What an optimal T2′ certificate looks like

Example 1: bromoethane, in 6-31G

Bromoethane (C₂H₅Br, SMILES CCBr, with its heavy atoms numbered from the left). Its nuclei are fixed at these points, in Å:
C1 −0.402 2.064 0
C2 0.69 1.018 0
Br −0.067 −0.79 0
H4 −1.031 1.967 0.883
H5 −1.031 1.967 −0.883
H6 0.047 3.056 0
H7 1.313 1.081 0.891
H8 1.313 1.081 −0.891
We keep 20 electrons in 39 localized RHF/6-31G orbitals, and freeze 32 core electrons. Filled in Hartree–Fock: 1 = σ(C1–C2), 2 = σ(C1–H4), 3 = σ(C1–H5), 4 = σ(C1–H6), 5 = σ(C2–Br), 6 = σ(C2–H7), 7 = σ(C2–H8), 8 = s(Br), 9 = p(Br), 10 = pz(Br). Empty: 11 = σ*(C1–C2), 12 = σ*(C1–H4), 13 = σ*(C1–H5), 14 = σ*(C1–H6), 15 = σ*(C2–Br), 16 = σ*(C2–H7), 17 = σ*(C2–H8). Outer (empty, and beyond the valence shells): 18–21 = s, px, py, pz on C1; 22–25 = s, px, py, pz on C2; 26–34 = s, px, py, pz, dxy, dyz, dz², dxz, dx²−y² on Br; 35 = s on H4; 36 = s on H5; 37 = s on H6; 38 = s on H7; 39 = s on H8.

H is the Hamiltonian in these orbitals, defined by its integrals rounded to doubles, and E₀ is its lowest singlet energy, in this finite basis and not the continuum. Energies are in millihartree, measured from the Hartree–Fock energy, rounded to −2650.66492 hartree. Hartree–Fock means the solution that our iterations reach, which need not be the lowest. Bounds are proved, rounding errors included, and other numbers are only computed. The bounds are rounded outwards, and the windows between them come from the printed numbers. A solve can stop short of its optimum, usually by under 0.1 millihartree, so two solves of the same program can differ slightly.

A lower bound L comes from a semidefinite program that writes H − L as a sum of squares, plus terms that vanish at this electron number and spin. The P, Q and G conditions supply the squares O†O in which O is a sum of terms a_p a_q (P), of terms a†_p a†_q (Q), or of terms a†_p a_q and a constant (G). The T2′ condition supplies (C + u)†(C + u) + (C + v)(C + v)†, whose three-body parts cancel. Here C is a sum of cubic terms a†_p a_q a_r, and u and v are sums of single annihilators. We use the doublet part of T2′, in which C has spin ½ and is a sum of terms E_pq a_r, where E_pq = a†_p↑ a_q↑ + a†_p↓ a_q↓. The dual program minimizes the energy over one- and two-electron density matrices that give the vanishing terms a zero mean and no allowed square a negative one. No real state need have these relaxed density matrices. A square's mean is a quadratic form in its coefficients, so each condition says that this form's matrix has no negative eigenvalue. To write it, we normal-order the terms with respect to Hartree–Fock, and count distinct products of spin-orbital operators as orthonormal.

An upper bound comes from a trial state, for which we try two or more choices of orbitals and starting point, suggested by a rough solve with T2′, and keep the most promising. Apart from the bound, we compute the state's second-order perturbation correction, from a random sample of its terms if there are too many to sum. After the rough solve, each solve starts near the trial state's density matrices or from an earlier solution, so a relaxed value that hardly affects the lower bound can stay too close to the trial state's.

A selected-CI trial state of about 1 million determinants in localized orbitals gives E₀ ≤ −259.4, and second-order perturbation theory would lower its energy by 4.2. P, Q and G give E₀ ≥ −349.0, so the window between the bounds is 89.6 wide. Adding T2′ gives E₀ ≥ −266.4, a window of 7.0.

Where the energy is. The pair energy of two occupied orbitals is the mean of the terms of H that move an electron from each into the empty orbitals.
pair (a selection) | in the trial state | relaxed, with P, Q and G | relaxed, with T2′ too
1,1: σ(C1–C2), σ(C1–C2) | −14.5 | −20.5 | −14.8
1,4: σ(C1–C2), σ(C1–H6) | −6.6 | −9.8 | −7.0
2,3: σ(C1–H4), σ(C1–H5) | −7.3 | −10.0 | −7.7
2,4: σ(C1–H4), σ(C1–H6) | −7.3 | −10.1 | −7.7
3,3: σ(C1–H5), σ(C1–H5) | −18.3 | −23.6 | −18.7
5,5: σ(C2–Br), σ(C2–Br) | −14.9 | −18.3 | −15.2
6,6: σ(C2–H7), σ(C2–H7) | −18.3 | −24.1 | −18.7
6,7: σ(C2–H7), σ(C2–H8) | −7.0 | −9.9 | −7.4

Where the slack is. The certificate isn't unique, since a conserved quantity such as N̂ times an annihilator can be moved between C and u and v. We move all of those out of C, which makes its coefficients traceless. A block's weight is the sum of its squared coefficients, its rank counts its orthogonal squares that weigh over 1 millihartree, and its slack is the mean of its squares in the trial state. The slacks add up to the window, apart from rounding. A spin multiplet of squares counts once in the rank, and in full in the weight. With T2′, the ranks can depend on how many squares our solver starts with, and need not be what the optimum requires. With P, Q and G alone:
block | rank | weight | slack
singlet P | 420 | 32000 | 8.84
triplet P | 313 | 92000 | 10.90
singlet Q | 30 | 2400 | 5.69
triplet Q | 4 | 130 | 0.19
singlet G | 292 | 57000 | 48.68
triplet G | 172 | 30000 | 15.20
With T2′:
block | rank | weight | slack
singlet P | 135 | 14000 | 0.12
triplet P | 103 | 16000 | 0.02
singlet Q | 5 | 310 | 0.05
triplet Q | 0 | under 1 | 0.00
singlet G | 22 | 2800 | 0.67
triplet G | 10 | 190 | 0.00
T2′ | 42 | 86000 | 6.05

Dressed annihilators. The Hartree–Fock state is annihilated by a_s if s is empty and by a†_s if s is filled. So call a_s the leading term of s, in u if s is empty and in v if it is filled. Let Z be the Gram matrix of the T2′ squares' coefficients, shared equally between the two spins, and let W be its block on the leading terms. Column s of Z W⁻¹ defines a square τ_s with the coefficient 1 on the leading term of s and 0 on the other leading terms. With no repulsion, W could be f − μ on the empty orbitals and μ − f on the filled ones, for the Fock matrix f and a Fermi level μ. The table compares them, for the valence orbitals and one outer orbital of each type. It then gives, in thousandths, the trial state's mean of the leading term's square alone (n_s or 1 − n_s, for one spin), its mean of τ_s, and the mean of τ_s at the relaxed density matrices of P, Q and G, where a negative value is a violation. We start the solver with each W_ss near |f_ss − μ|. We stop it once the bound has settled, so a W_ss that hardly affects the bound can still be well off its optimal value.
orbital (a selection) | f_ss | W_ss | leading term alone | τ_s | τ_s, relaxed
1 σ(C1–C2) | −754 | 460 | 15.6 | 0.50 | −10.8
2 σ(C1–H4) | −668 | 411 | 14.1 | 0.38 | −6.3
3 σ(C1–H5) | −668 | 411 | 14.1 | 0.37 | −6.3
4 σ(C1–H6) | −675 | 421 | 14.1 | 0.39 | −6.8
5 σ(C2–Br) | −650 | 404 | 21.7 | 0.54 | −8.2
6 σ(C2–H7) | −710 | 443 | 14.2 | 0.39 | −6.7
7 σ(C2–H8) | −710 | 443 | 14.2 | 0.39 | −6.7
8 s(Br) | −872 | 620 | 6.1 | 0.22 | −4.1
9 p(Br) | −408 | 184 | 6.3 | 0.36 | 1.3
10 pz(Br) | −408 | 183 | 6.1 | 0.28 | 1.5
11 σ*(C1–C2) | 586 | 410 | 13.3 | 0.36 | −8.3
12 σ*(C1–H4) | 629 | 469 | 10.9 | 0.21 | −3.3
13 σ*(C1–H5) | 629 | 469 | 10.9 | 0.21 | −3.3
14 σ*(C1–H6) | 623 | 464 | 10.9 | 0.22 | −3.3
15 σ*(C2–Br) | 245 | 111 | 22.9 | 0.68 | −9.7
16 σ*(C2–H7) | 601 | 440 | 11.2 | 0.23 | −3.6
17 σ*(C2–H8) | 601 | 441 | 11.2 | 0.23 | −3.6
18 outer s(C1) | 1407 | 1233 | 0.6 | 0.04 | −0.2
19 outer px(C1) | 766 | 644 | 2.0 | 0.12 | −0.8
26 outer s(Br) | 476 | 391 | 3.4 | 0.14 | −1.3
27 outer px(Br) | 512 | 437 | 4.1 | 0.12 | −0.7
30 outer dxy(Br) | 4455 | 4161 | 0.2 | 0.01 | −0.1
35 outer s(H4) | 899 | 758 | 1.3 | 0.06 | −0.1

Off the diagonal:
orbitals (a selection) | f_st | W_st
5,8 (occupied) | −202 | 174
1,6 (occupied) | −109 | 96
6,7 (occupied) | −107 | 97
1,2 (occupied) | −103 | 89
14,37 (empty) | 406 | 343
12,35 (empty) | 405 | 345
17,39 (empty) | 403 | 341
25,31 (empty) | −199 | −180

Double excitations. If the state has the amplitude t on the excitation i↑ j↓ → a↑ b↓, then to first order τ_a needs the term −t E_bj a_i and τ_i the term t E_jb a_a, in order to vanish on it. First-order perturbation theory with the diagonal of f gives t = −(ai|bj)/Δ, where Δ = f_aa + f_bb − f_ii − f_jj. The trial state's counterpart is ⟨a†_a↑ a†_b↓ a_j↓ a_i↑⟩.
i,j → a,b (a selection) | (ai|bj) | Δ | first-order t | trial state | coefficient in τ_a | in τ_i
1,1 → 11,11: σ(C1–C2), σ(C1–C2) → σ*(C1–C2), σ*(C1–C2) | 151 | 2680 | −0.056 | −0.073 | 0.073 | −0.065
1,5 → 11,15: σ(C1–C2), σ(C2–Br) → σ*(C1–C2), σ*(C2–Br) | −46 | 2235 | 0.021 | 0.022 | −0.023 | 0.020
2,2 → 12,12: σ(C1–H4), σ(C1–H4) → σ*(C1–H4), σ*(C1–H4) | 158 | 2594 | −0.061 | −0.083 | 0.078 | −0.066
3,3 → 36,36: σ(C1–H5), σ(C1–H5) → outer s(H5), outer s(H5) | 75 | 3134 | −0.024 | −0.026 | 0.024 | −0.019
3,4 → 13,14: σ(C1–H5), σ(C1–H6) → σ*(C1–H5), σ*(C1–H6) | 41 | 2595 | −0.016 | −0.018 | 0.018 | −0.012
4,4 → 14,14: σ(C1–H6), σ(C1–H6) → σ*(C1–H6), σ*(C1–H6) | 157 | 2596 | −0.060 | −0.082 | 0.078 | −0.064
4,4 → 37,37: σ(C1–H6), σ(C1–H6) → outer s(H6), outer s(H6) | 75 | 3114 | −0.024 | −0.026 | 0.024 | −0.020
5,5 → 15,15: σ(C2–Br), σ(C2–Br) → σ*(C2–Br), σ*(C2–Br) | 126 | 1790 | −0.070 | −0.102 | 0.102 | −0.100
5,7 → 15,17: σ(C2–Br), σ(C2–H8) → σ*(C2–Br), σ*(C2–H8) | 46 | 2206 | −0.021 | −0.023 | 0.025 | −0.024
5,8 → 15,15: σ(C2–Br), s(Br) → σ*(C2–Br), σ*(C2–Br) | −15 | 2012 | 0.007 | 0.027 | −0.027 | 0.026
5,10 → 15,29: σ(C2–Br), pz(Br) → σ*(C2–Br), outer pz(Br) | 31 | 1816 | −0.017 | −0.019 | 0.019 | −0.020
6,6 → 38,38: σ(C2–H7), σ(C2–H7) → outer s(H7), outer s(H7) | 72 | 3194 | −0.023 | −0.024 | 0.022 | −0.019
7,7 → 17,17: σ(C2–H8), σ(C2–H8) → σ*(C2–H8), σ*(C2–H8) | 158 | 2622 | −0.060 | −0.082 | 0.077 | −0.067
8,8 → 15,15: s(Br), s(Br) → σ*(C2–Br), σ*(C2–Br) | 44 | 2234 | −0.020 | −0.025 | 0.020 | −0.032
8,9 → 26,27: s(Br), p(Br) → outer s(Br), outer px(Br) | 34 | 2268 | −0.015 | −0.018 | 0.019 | −0.014
8,10 → 26,29: s(Br), pz(Br) → outer s(Br), outer pz(Br) | 37 | 2269 | −0.016 | −0.020 | 0.021 | −0.015
9,9 → 26,26: p(Br), p(Br) → outer s(Br), outer s(Br) | 24 | 1768 | −0.014 | −0.018 | 0.019 | −0.018
9,9 → 27,27: p(Br), p(Br) → outer px(Br), outer px(Br) | 48 | 1840 | −0.026 | −0.032 | 0.033 | −0.024
9,10 → 27,29: p(Br), pz(Br) → outer px(Br), outer pz(Br) | 37 | 1841 | −0.020 | −0.023 | 0.025 | −0.018
10,10 → 26,26: pz(Br), pz(Br) → outer s(Br), outer s(Br) | 25 | 1768 | −0.014 | −0.019 | 0.020 | −0.018
10,10 → 29,29: pz(Br), pz(Br) → outer pz(Br), outer pz(Br) | 56 | 1842 | −0.030 | −0.037 | 0.039 | −0.029

Other terms. These are the largest coefficients of E_pq a_r in some of the τ_s. Before each we give the integral (sr|pq), to which its product with a†_s contributes.

τ_1, led by σ(C1–C2):
p,q,r | (sr|pq) | coefficient
11,11,1: σ*(C1–C2), σ*(C1–C2), σ(C1–C2) | 624 | −0.10
14,14,11: σ*(C1–H6), σ*(C1–H6), σ*(C1–C2) | 100 | −0.09
13,13,11: σ*(C1–H5), σ*(C1–H5), σ*(C1–C2) | 99 | −0.09
12,12,11: σ*(C1–H4), σ*(C1–H4), σ*(C1–C2) | 99 | −0.09
18,11,11: outer s(C1), σ*(C1–C2), σ*(C1–C2) | −35 | 0.09
1,1,1: σ(C1–C2), σ(C1–C2), σ(C1–C2) | 688 | −0.08
19,19,11: outer px(C1), outer px(C1), σ*(C1–C2) | 71 | −0.08
20,20,11: outer py(C1), outer py(C1), σ*(C1–C2) | 71 | −0.08

τ_3, led by σ(C1–H5):
p,q,r | (sr|pq) | coefficient
36,36,3: outer s(H5), outer s(H5), σ(C1–H5) | 493 | −0.22
13,13,3: σ*(C1–H5), σ*(C1–H5), σ(C1–H5) | 632 | −0.19
36,13,36: outer s(H5), σ*(C1–H5), outer s(H5) | −74 | 0.16
36,36,13: outer s(H5), outer s(H5), σ*(C1–H5) | −116 | 0.16
3,3,3: σ(C1–H5), σ(C1–H5), σ(C1–H5) | 681 | −0.13
36,13,13: outer s(H5), σ*(C1–H5), σ*(C1–H5) | −33 | 0.10
13,36,3: σ*(C1–H5), outer s(H5), σ(C1–H5) | 126 | −0.09
13,3,13: σ*(C1–H5), σ(C1–H5), σ*(C1–H5) | 158 | −0.08

τ_6, led by σ(C2–H7):
p,q,r | (sr|pq) | coefficient
38,38,6: outer s(H7), outer s(H7), σ(C2–H7) | 492 | −0.20
16,16,6: σ*(C2–H7), σ*(C2–H7), σ(C2–H7) | 638 | −0.18
38,16,38: outer s(H7), σ*(C2–H7), outer s(H7) | −73 | 0.17
38,38,16: outer s(H7), outer s(H7), σ*(C2–H7) | −114 | 0.17
38,16,16: outer s(H7), σ*(C2–H7), σ*(C2–H7) | −32 | 0.12
6,6,6: σ(C2–H7), σ(C2–H7), σ(C2–H7) | 692 | −0.12
16,38,6: σ*(C2–H7), outer s(H7), σ(C2–H7) | 128 | −0.09
16,6,16: σ*(C2–H7), σ(C2–H7), σ*(C2–H7) | 158 | −0.08

τ_11, led by σ*(C1–C2):
p,q,r | (sr|pq) | coefficient
3,3,1: σ(C1–H5), σ(C1–H5), σ(C1–C2) | 95 | 0.09
2,2,1: σ(C1–H4), σ(C1–H4), σ(C1–C2) | 95 | 0.09
13,13,1: σ*(C1–H5), σ*(C1–H5), σ(C1–C2) | 99 | 0.09
12,12,1: σ*(C1–H4), σ*(C1–H4), σ(C1–C2) | 99 | 0.09
14,14,1: σ*(C1–H6), σ*(C1–H6), σ(C1–C2) | 100 | 0.09
4,4,1: σ(C1–H6), σ(C1–H6), σ(C1–C2) | 93 | 0.09
19,19,1: outer px(C1), outer px(C1), σ(C1–C2) | 71 | 0.07
11,1,1: σ*(C1–C2), σ(C1–C2), σ(C1–C2) | 151 | 0.07

How the squares rebuild H. The term a†_s↑ a†_p↓ a_q↓ a_r↑ has the coefficient (sr|pq) in H. The T2′ squares supply it through products of a cubic term with a single operator from u or v, which can carry any of the four indices, and through products of two cubic terms. Up to rounding, the parts in each row add up to the integral.
integral (a selection) | value | single s | single r | single p | single q | two cubic terms | P | Q and G
(3,13|3,13) | 158 | 27 | 40 | 27 | 40 | −5 | 14 | 16
(3,36|13,36) | −74 | −15 | −21 | 1 | −25 | 3 | −16 | −1
(7,17|7,17) | 158 | 28 | 37 | 28 | 37 | −5 | 15 | 17
(7,39|17,39) | −73 | −15 | −21 | 1 | −24 | 3 | −16 | −1
(8,9|26,27) | 52 | 30 | 8 | 3 | 6 | 4 | 0 | 1
(8,10|8,10) | 95 | 26 | 8 | 26 | 8 | 1 | 0 | 27
(8,10|26,29) | 56 | 33 | 9 | 3 | 7 | 4 | 0 | 1
(13,36|13,36) | 84 | −4 | −14 | −4 | −14 | −5 | 125 | 0
(17,39|17,39) | 85 | −4 | −19 | −4 | −19 | −6 | 137 | 0

Example 2: bromoethane with its C2–H8 bond stretched to 1.50 Å, in 6-31G

The definitions and methods carry over from above, with every symbol now referring to this example.

Bromoethane (C₂H₅Br, SMILES CCBr, with its heavy atoms numbered from the left), with its C2–H8 bond stretched from 1.09 to 1.50 Å. Its nuclei are fixed at these points, in Å:
C1 −0.006 0.411 −2.063
C2 0.037 −0.683 −1.019
Br 0.002 0.07 0.79
H4 0.85 1.075 −1.963
H5 −0.915 1.002 −1.967
H6 0.015 −0.037 −3.056
H7 0.953 −1.268 −1.081
H8 −1.153 −1.591 −1.11
We keep 20 electrons in 39 localized RHF/6-31G orbitals, and freeze 32 core electrons. Filled in Hartree–Fock: 1 = σ(C1–C2), 2 = σ(C1–H4), 3 = σ(C1–H5), 4 = σ(C1–H6), 5 = σ(C2–Br), 6 = σ(C2–H7), 7 = σ(C2–H8), 8 = s(Br), 9 = p(Br), 10 = p′(Br). Empty: 11 = σ*(C1–C2), 12 = σ*(C1–H4), 13 = σ*(C1–H5), 14 = σ*(C1–H6), 15 = σ*(C2–Br), 16 = σ*(C2–H7), 17 = σ*(C2–H8). Outer (empty, and beyond the valence shells): 18–21 = s, px, py, pz on C1; 22–25 = s, px, py, pz on C2; 26–34 = s, px, py, pz, dxy, dyz, dz², dxz, dx²−y² on Br; 35 = s on H4; 36 = s on H5; 37 = s on H6; 38 = s on H7; 39 = s on H8.

Energies are in millihartree, measured from the Hartree–Fock energy, rounded to −2650.60381 hartree.

A selected-CI trial state of about 1.7 million determinants in localized orbitals gives E₀ ≤ −273.4, and second-order perturbation theory would lower its energy by 4.0. P, Q and G give E₀ ≥ −366.1, so the window between the bounds is 92.7 wide. Adding T2′ gives E₀ ≥ −280.5, a window of 7.1.

Where the energy is.
pair (a selection) | in the trial state | relaxed, with P, Q and G | relaxed, with T2′ too
1,1: σ(C1–C2), σ(C1–C2) | −14.5 | −21.0 | −14.9
1,7: σ(C1–C2), σ(C2–H8) | −7.0 | −10.2 | −7.3
2,2: σ(C1–H4), σ(C1–H4) | −18.3 | −23.7 | −18.6
2,4: σ(C1–H4), σ(C1–H6) | −7.3 | −10.2 | −7.7
5,5: σ(C2–Br), σ(C2–Br) | −15.1 | −18.8 | −15.4
5,7: σ(C2–Br), σ(C2–H8) | −8.0 | −10.4 | −8.3
6,6: σ(C2–H7), σ(C2–H7) | −18.2 | −24.5 | −18.6
6,7: σ(C2–H7), σ(C2–H8) | −7.4 | −10.4 | −7.8
7,7: σ(C2–H8), σ(C2–H8) | −28.7 | −33.6 | −29.1

Where the slack is. With P, Q and G alone:
block | rank | weight | slack
singlet P | 421 | 32000 | 9.11
triplet P | 310 | 90000 | 10.58
singlet Q | 30 | 2300 | 6.01
triplet Q | 4 | 160 | 0.32
singlet G | 292 | 56000 | 50.76
triplet G | 169 | 30000 | 15.81
With T2′:
block | rank | weight | slack
singlet P | 132 | 14000 | 0.13
triplet P | 100 | 14000 | 0.02
singlet Q | 5 | 340 | 0.06
triplet Q | 0 | under 1 | 0.00
singlet G | 24 | 2700 | 0.66
triplet G | 11 | 190 | 0.00
T2′ | 43 | 86000 | 6.12

Dressed annihilators.
orbital (a selection) | f_ss | W_ss | leading term alone | τ_s | τ_s, relaxed
1 σ(C1–C2) | −769 | 451 | 16.0 | 0.52 | −11.8
2 σ(C1–H4) | −676 | 399 | 14.2 | 0.39 | −7.0
3 σ(C1–H5) | −670 | 393 | 14.2 | 0.38 | −6.6
4 σ(C1–H6) | −676 | 402 | 14.2 | 0.39 | −7.1
5 σ(C2–Br) | −659 | 390 | 22.5 | 0.58 | −9.0
6 σ(C2–H7) | −732 | 439 | 14.4 | 0.41 | −7.4
7 σ(C2–H8) | −544 | 292 | 34.4 | 0.58 | −8.3
8 s(Br) | −877 | 602 | 6.2 | 0.23 | −4.4
9 p(Br) | −411 | 166 | 6.5 | 0.38 | 1.3
10 p′(Br) | −411 | 165 | 6.2 | 0.36 | 0.7
11 σ*(C1–C2) | 579 | 422 | 13.6 | 0.37 | −8.9
12 σ*(C1–H4) | 625 | 484 | 10.9 | 0.21 | −3.4
13 σ*(C1–H5) | 625 | 486 | 10.9 | 0.20 | −3.3
14 σ*(C1–H6) | 620 | 480 | 11.0 | 0.21 | −3.4
15 σ*(C2–Br) | 239 | 126 | 23.6 | 0.71 | −10.7
16 σ*(C2–H7) | 595 | 452 | 11.3 | 0.23 | −4.1
17 σ*(C2–H8) | 289 | 175 | 32.7 | 0.54 | −7.2
18 outer s(C1) | 1401 | 1247 | 0.7 | 0.04 | −0.2
19 outer px(C1) | 804 | 700 | 2.1 | 0.10 | −0.9
26 outer s(Br) | 473 | 408 | 3.4 | 0.14 | −1.4
27 outer px(Br) | 512 | 455 | 4.5 | 0.13 | −0.8
30 outer dxy(Br) | 4443 | 4198 | 0.1 | 0.01 | 0.0
35 outer s(H4) | 894 | 770 | 1.3 | 0.06 | −0.1

Off the diagonal:
orbitals (a selection) | f_st | W_st
5,8 (occupied) | −201 | 172
1,6 (occupied) | −122 | 108
1,3 (occupied) | −103 | 89
1,2 (occupied) | −101 | 86
14,37 (empty) | 405 | 341
16,38 (empty) | 401 | 337
17,39 (empty) | 248 | 196
22,32 (empty) | −221 | −209

Double excitations.
i,j → a,b (a selection) | (ai|bj) | Δ | first-order t | trial state | coefficient in τ_a | in τ_i
1,1 → 11,11: σ(C1–C2), σ(C1–C2) → σ*(C1–C2), σ*(C1–C2) | 151 | 2696 | −0.056 | −0.073 | 0.072 | −0.064
1,5 → 11,15: σ(C1–C2), σ(C2–Br) → σ*(C1–C2), σ*(C2–Br) | −46 | 2246 | 0.020 | 0.022 | −0.023 | 0.019
1,7 → 11,17: σ(C1–C2), σ(C2–H8) → σ*(C1–C2), σ*(C2–H8) | −44 | 2181 | 0.020 | 0.021 | −0.022 | 0.018
2,2 → 12,12: σ(C1–H4), σ(C1–H4) → σ*(C1–H4), σ*(C1–H4) | 157 | 2602 | −0.060 | −0.082 | 0.078 | −0.064
2,2 → 35,35: σ(C1–H4), σ(C1–H4) → outer s(H4), outer s(H4) | 74 | 3140 | −0.024 | −0.026 | 0.024 | −0.019
2,3 → 12,13: σ(C1–H4), σ(C1–H5) → σ*(C1–H4), σ*(C1–H5) | 41 | 2596 | −0.016 | −0.017 | 0.018 | −0.011
3,3 → 13,13: σ(C1–H5), σ(C1–H5) → σ*(C1–H5), σ*(C1–H5) | 158 | 2590 | −0.061 | −0.083 | 0.078 | −0.065
3,3 → 36,36: σ(C1–H5), σ(C1–H5) → outer s(H5), outer s(H5) | 74 | 3136 | −0.024 | −0.026 | 0.024 | −0.019
4,4 → 37,37: σ(C1–H6), σ(C1–H6) → outer s(H6), outer s(H6) | 74 | 3116 | −0.024 | −0.026 | 0.023 | −0.019
5,5 → 15,15: σ(C2–Br), σ(C2–Br) → σ*(C2–Br), σ*(C2–Br) | 127 | 1796 | −0.071 | −0.102 | 0.100 | −0.100
5,6 → 15,16: σ(C2–Br), σ(C2–H7) → σ*(C2–Br), σ*(C2–H7) | 46 | 2225 | −0.021 | −0.022 | 0.024 | −0.023
5,7 → 15,17: σ(C2–Br), σ(C2–H8) → σ*(C2–Br), σ*(C2–H8) | 49 | 1731 | −0.028 | −0.030 | 0.032 | −0.031
5,8 → 15,15: σ(C2–Br), s(Br) → σ*(C2–Br), σ*(C2–Br) | −15 | 2014 | 0.007 | 0.026 | −0.026 | 0.027
6,6 → 16,16: σ(C2–H7), σ(C2–H7) → σ*(C2–H7), σ*(C2–H7) | 158 | 2654 | −0.060 | −0.081 | 0.074 | −0.064
6,6 → 38,38: σ(C2–H7), σ(C2–H7) → outer s(H7), outer s(H7) | 71 | 3228 | −0.022 | −0.024 | 0.020 | −0.019
6,7 → 16,17: σ(C2–H7), σ(C2–H8) → σ*(C2–H7), σ*(C2–H8) | 44 | 2160 | −0.020 | −0.021 | 0.020 | −0.012
7,5 → 15,17: σ(C2–H8), σ(C2–Br) → σ*(C2–Br), σ*(C2–H8) | 11 | 1731 | −0.006 | −0.018 | 0.013 | −0.014
7,7 → 17,17: σ(C2–H8), σ(C2–H8) → σ*(C2–H8), σ*(C2–H8) | 162 | 1666 | −0.097 | −0.155 | 0.145 | −0.135
7,7 → 39,39: σ(C2–H8), σ(C2–H8) → outer s(H8), outer s(H8) | 67 | 2996 | −0.022 | −0.020 | 0.018 | −0.016
8,8 → 15,15: s(Br), s(Br) → σ*(C2–Br), σ*(C2–Br) | 45 | 2232 | −0.020 | −0.025 | 0.020 | −0.032
9,9 → 26,26: p(Br), p(Br) → outer s(Br), outer s(Br) | 25 | 1768 | −0.014 | −0.018 | 0.019 | −0.017
9,9 → 27,27: p(Br), p(Br) → outer px(Br), outer px(Br) | 38 | 1846 | −0.021 | −0.025 | 0.026 | −0.018
10,10 → 26,26: p′(Br), p′(Br) → outer s(Br), outer s(Br) | 24 | 1768 | −0.014 | −0.018 | 0.019 | −0.018
10,10 → 28,28: p′(Br), p′(Br) → outer py(Br), outer py(Br) | 33 | 1844 | −0.018 | −0.021 | 0.022 | −0.016

Other terms.

τ_4, led by σ(C1–H6):
p,q,r | (sr|pq) | coefficient
37,37,4: outer s(H6), outer s(H6), σ(C1–H6) | 492 | −0.23
14,14,4: σ*(C1–H6), σ*(C1–H6), σ(C1–H6) | 630 | −0.20
37,14,37: outer s(H6), σ*(C1–H6), outer s(H6) | −74 | 0.18
37,37,14: outer s(H6), outer s(H6), σ*(C1–H6) | −115 | 0.17
4,4,4: σ(C1–H6), σ(C1–H6), σ(C1–H6) | 677 | −0.14
37,14,14: outer s(H6), σ*(C1–H6), σ*(C1–H6) | −33 | 0.13
14,37,4: σ*(C1–H6), outer s(H6), σ(C1–H6) | 126 | −0.09
14,4,14: σ*(C1–H6), σ(C1–H6), σ*(C1–H6) | 157 | −0.08

τ_6, led by σ(C2–H7):
p,q,r | (sr|pq) | coefficient
38,38,6: outer s(H7), outer s(H7), σ(C2–H7) | 491 | −0.20
16,16,6: σ*(C2–H7), σ*(C2–H7), σ(C2–H7) | 641 | −0.19
38,16,38: outer s(H7), σ*(C2–H7), outer s(H7) | −73 | 0.19
38,38,16: outer s(H7), outer s(H7), σ*(C2–H7) | −112 | 0.17
38,16,16: outer s(H7), σ*(C2–H7), σ*(C2–H7) | −31 | 0.14
6,6,6: σ(C2–H7), σ(C2–H7), σ(C2–H7) | 699 | −0.13
16,38,6: σ*(C2–H7), outer s(H7), σ(C2–H7) | 129 | −0.08
16,16,16: σ*(C2–H7), σ*(C2–H7), σ*(C2–H7) | −16 | 0.08

τ_7, led by σ(C2–H8):
p,q,r | (sr|pq) | coefficient
39,39,7: outer s(H8), outer s(H8), σ(C2–H8) | 461 | −0.28
39,39,17: outer s(H8), outer s(H8), σ*(C2–H8) | −140 | 0.26
39,17,39: outer s(H8), σ*(C2–H8), outer s(H8) | −75 | 0.20
17,17,7: σ*(C2–H8), σ*(C2–H8), σ(C2–H8) | 546 | −0.19
39,17,17: outer s(H8), σ*(C2–H8), σ*(C2–H8) | −60 | 0.14
7,17,17: σ(C2–H8), σ*(C2–H8), σ*(C2–H8) | 162 | −0.14
17,7,17: σ*(C2–H8), σ(C2–H8), σ*(C2–H8) | 162 | −0.13
7,7,7: σ(C2–H8), σ(C2–H8), σ(C2–H8) | 562 | −0.12

τ_15, led by σ*(C2–Br):
p,q,r | (sr|pq) | coefficient
8,8,5: s(Br), s(Br), σ(C2–Br) | −99 | −0.15
33,33,5: outer dxz(Br), outer dxz(Br), σ(C2–Br) | −144 | −0.15
31,31,5: outer dyz(Br), outer dyz(Br), σ(C2–Br) | −145 | −0.15
32,32,5: outer dz²(Br), outer dz²(Br), σ(C2–Br) | −146 | −0.14
30,30,5: outer dxy(Br), outer dxy(Br), σ(C2–Br) | −139 | −0.14
34,34,5: outer dx²−y²(Br), outer dx²−y²(Br), σ(C2–Br) | −139 | −0.14
8,8,15: s(Br), s(Br), σ*(C2–Br) | 348 | 0.13
9,9,5: p(Br), p(Br), σ(C2–Br) | −76 | −0.13

How the squares rebuild H.
integral (a selection) | value | single s | single r | single p | single q | two cubic terms | P | Q and G
(2,35|12,35) | −74 | −14 | −22 | 1 | −25 | 3 | −16 | −1
(5,8|15,8) | −36 | 3 | −17 | −1 | −16 | −2 | 0 | −4
(6,16|6,16) | 158 | 27 | 37 | 27 | 37 | −5 | 16 | 17
(7,17|7,17) | 162 | 38 | 26 | 38 | 26 | 3 | 15 | 15
(7,39|17,39) | −75 | −8 | −25 | 0 | −24 | 0 | −19 | −1
(8,9|8,9) | 95 | 23 | 6 | 23 | 6 | 2 | 0 | 34
(8,10|8,10) | 95 | 25 | 7 | 25 | 7 | 2 | 0 | 30
(8,10|26,28) | −41 | −24 | −6 | −2 | −5 | −3 | 0 | 0
(16,38|16,38) | 86 | −4 | −23 | −4 | −23 | −7 | 146 | 0
(17,39|17,39) | 91 | 0 | 6 | 0 | 6 | −6 | 87 | 0